Temple–Kato bounds from the top down for a quartic single well

(a) A particle on the line has H = −d²/dx² + V with V = x⁴ + x/2 (ħ²/2m = 1). E₀ < E₁ < … are its levels. Starting from a crude lower bound on E₂, enclose E₁ and then E₀.
(b) As in (a), with V = 2x⁴ + x/2.

Bounds are rounded outwards (lower ones down, upper ones up). Gaps and percentages come from the rounded numbers as printed.

(a) The harmonic potential V₀ = 25x²/9 + 25x/54 has levels eₙ = (5/3)(2n + 1) − 25/1296. Since
  V − V₀ + 2 = x⁴ − 25x²/9 + x/27 + 2 = (x² − 7/5)² + (1/45)(x + 5/6)² + 199/8100 ≥ 0
min–max gives E₂ ≥ 10775/1296 − 2 = 8183/1296 > 25/4.

Write η for a state's mean energy and σ² for its variance. For χ = xφ with φ = e^(−5x²/6), (H − 4)χ = (x⁵ − 25x³/9 + x²/2 + x)φ. Averaging over the normalized φ², x is Gaussian with mean 0 and variance 3/10, so ⟨x²⟩ = 3/10, ⟨x³⟩ = 0, ⟨x⁴⟩ = 27/100, ⟨x⁵⟩ = 0, ⟨x⁶⟩ = 81/200, ⟨x⁷⟩ = 0, ⟨x⁸⟩ = 1701/2000 and ⟨x¹⁰⟩ = 45927/20000. Then
  ‖χ‖² = ⟨x²⟩ = 3/10
  (χ, (H − 4)χ) = ⟨x⁶ − 25x⁴/9 + x³/2 + x²⟩ = 81/200 − 3/4 + 3/10 = −9/200
  ‖(H − 4)χ‖² = ⟨x¹⁰ − 50x⁸/9 + x⁷ + 787x⁶/81 − 25x⁵/9 − 191x⁴/36 + x³ + x²⟩ = 45927/20000 − 189/40 + 787/200 − 573/400 + 3/10 = 7477/20000
so η₁ = 4 + (−9/200)/(3/10) = 77/20 and σ₁² = (7477/20000)/(3/10) − (3/20)² = 3671/3000. As (H − E₁)(H − 25/4) ≥ 0, E₁ ≥ 77/20 − (3671/3000)/(25/4 − 77/20) = 24049/7200 > 3.340.

Now E₁ ≥ 10/3 serves in Temple's inequality for the lowest level. For ψ = φ = e^(−3x²/4), (H − 1)ψ = (x⁴ − 9x²/4 + x/2 + 1/2)φ. Averaging over the normalized φ², x is Gaussian with mean 0 and variance 1/3, so ⟨x⟩ = 0, ⟨x²⟩ = 1/3, ⟨x³⟩ = 0, ⟨x⁴⟩ = 1/3, ⟨x⁵⟩ = 0, ⟨x⁶⟩ = 5/9 and ⟨x⁸⟩ = 35/27. Then
  (ψ, (H − 1)ψ) = ⟨x⁴ − 9x²/4 + x/2 + 1/2⟩ = 1/3 − 3/4 + 1/2 = 1/12
  ‖(H − 1)ψ‖² = ⟨x⁸ − 9x⁶/2 + x⁵ + 97x⁴/16 − 9x³/4 − 2x² + x/2 + 1/4⟩ = 35/27 − 5/2 + 97/48 − 2/3 + 1/4 = 173/432
so η = 1 + 1/12 = 13/12 and σ² = 173/432 − (1/12)² = 85/216. Thus E₀ ≥ 13/12 − (85/216)/(10/3 − 13/12) = 883/972 > 0.908.

Since E₀ ≤ 13/12, also (H − 13/12)(H − E₁) ≥ 0, and χ gives Kato's E₁ ≤ 77/20 + (3671/3000)/(77/20 − 13/12) = 17813/4150 < 4.293.

So 0.908 ≤ E₀ ≤ 1.084, a gap of 14% of the zero-point energy (1.22). Numerically (uncertified) E₀ ≈ 1.0275. On the same scale the lower bound misses it by 9.8%, and the upper by 4.6%. The interval 3.340 ≤ E₁ ≤ 4.293, around the numerical 3.7956, is 34% of the numerical spacing.

(b) The harmonic potential V₀ = 81x²/16 + 81x/160 has levels eₙ = (9/4)(2n + 1) − 81/6400. Since
  V − V₀ + 17/5 = 2x⁴ − 81x²/16 − x/160 + 17/5 = 2(x² − 13/10)² + (11/80)(x − 1/44)² + 1403/70400 ≥ 0
min–max gives E₂ ≥ 71919/6400 − 17/5 = 50159/6400 > 23/3.

For χ = xφ with φ = e^(−5x²/4), (H − 5)χ = (2x⁵ − 25x³/4 + x²/2 + 5x/2)φ. Averaging over the normalized φ², x is Gaussian with mean 0 and variance 1/5, so ⟨x²⟩ = 1/5, ⟨x³⟩ = 0, ⟨x⁴⟩ = 3/25, ⟨x⁵⟩ = 0, ⟨x⁶⟩ = 3/25, ⟨x⁷⟩ = 0, ⟨x⁸⟩ = 21/125 and ⟨x¹⁰⟩ = 189/625. Then
  ‖χ‖² = ⟨x²⟩ = 1/5
  (χ, (H − 5)χ) = ⟨2x⁶ − 25x⁴/4 + x³/2 + 5x²/2⟩ = 6/25 − 3/4 + 1/2 = −1/100
  ‖(H − 5)χ‖² = ⟨4x¹⁰ − 25x⁸ + 2x⁷ + 785x⁶/16 − 25x⁵/4 − 31x⁴ + 5x³/2 + 25x²/4⟩ = 756/625 − 21/5 + 471/80 − 93/25 + 5/4 = 4271/10000
so η₁ = 5 + (−1/100)/(1/5) = 99/20 and σ₁² = (4271/10000)/(1/5) − (1/20)² = 2133/1000. As (H − E₁)(H − 23/3) ≥ 0, E₁ ≥ 99/20 − (2133/1000)/(23/3 − 99/20) = 67887/16300 > 4.164.

Now E₁ ≥ 33/8 serves in Temple's inequality for the lowest level. For ψ = φ = e^(−x²), (H − 1)ψ = (2x⁴ − 4x² + x/2 + 1)φ. Averaging over the normalized φ², x is Gaussian with mean 0 and variance 1/4, so ⟨x⟩ = 0, ⟨x²⟩ = 1/4, ⟨x³⟩ = 0, ⟨x⁴⟩ = 3/16, ⟨x⁵⟩ = 0, ⟨x⁶⟩ = 15/64 and ⟨x⁸⟩ = 105/256. Then
  (ψ, (H − 1)ψ) = ⟨2x⁴ − 4x² + x/2 + 1⟩ = 3/8 − 1 + 1 = 3/8
  ‖(H − 1)ψ‖² = ⟨4x⁸ − 16x⁶ + 2x⁵ + 20x⁴ − 4x³ − 31x²/4 + x + 1⟩ = 105/64 − 15/4 + 15/4 − 31/16 + 1 = 45/64
so η = 1 + 3/8 = 11/8 and σ² = 45/64 − (3/8)² = 9/16. Thus E₀ ≥ 11/8 − (9/16)/(33/8 − 11/8) = 103/88 > 1.170.

Since E₀ ≤ 11/8, also (H − 11/8)(H − E₁) ≥ 0, and χ gives Kato's E₁ ≤ 99/20 + (2133/1000)/(99/20 − 11/8) = 79317/14300 < 5.547.

So 1.170 ≤ E₀ ≤ 1.375, a gap of 14% of the zero-point energy (1.46). Numerically (uncertified) E₀ ≈ 1.3152. On the same scale the lower bound misses it by 9.9%, and the upper by 4.1%. The interval 4.164 ≤ E₁ ≤ 5.547, around the numerical 4.7848, is 40% of the numerical spacing.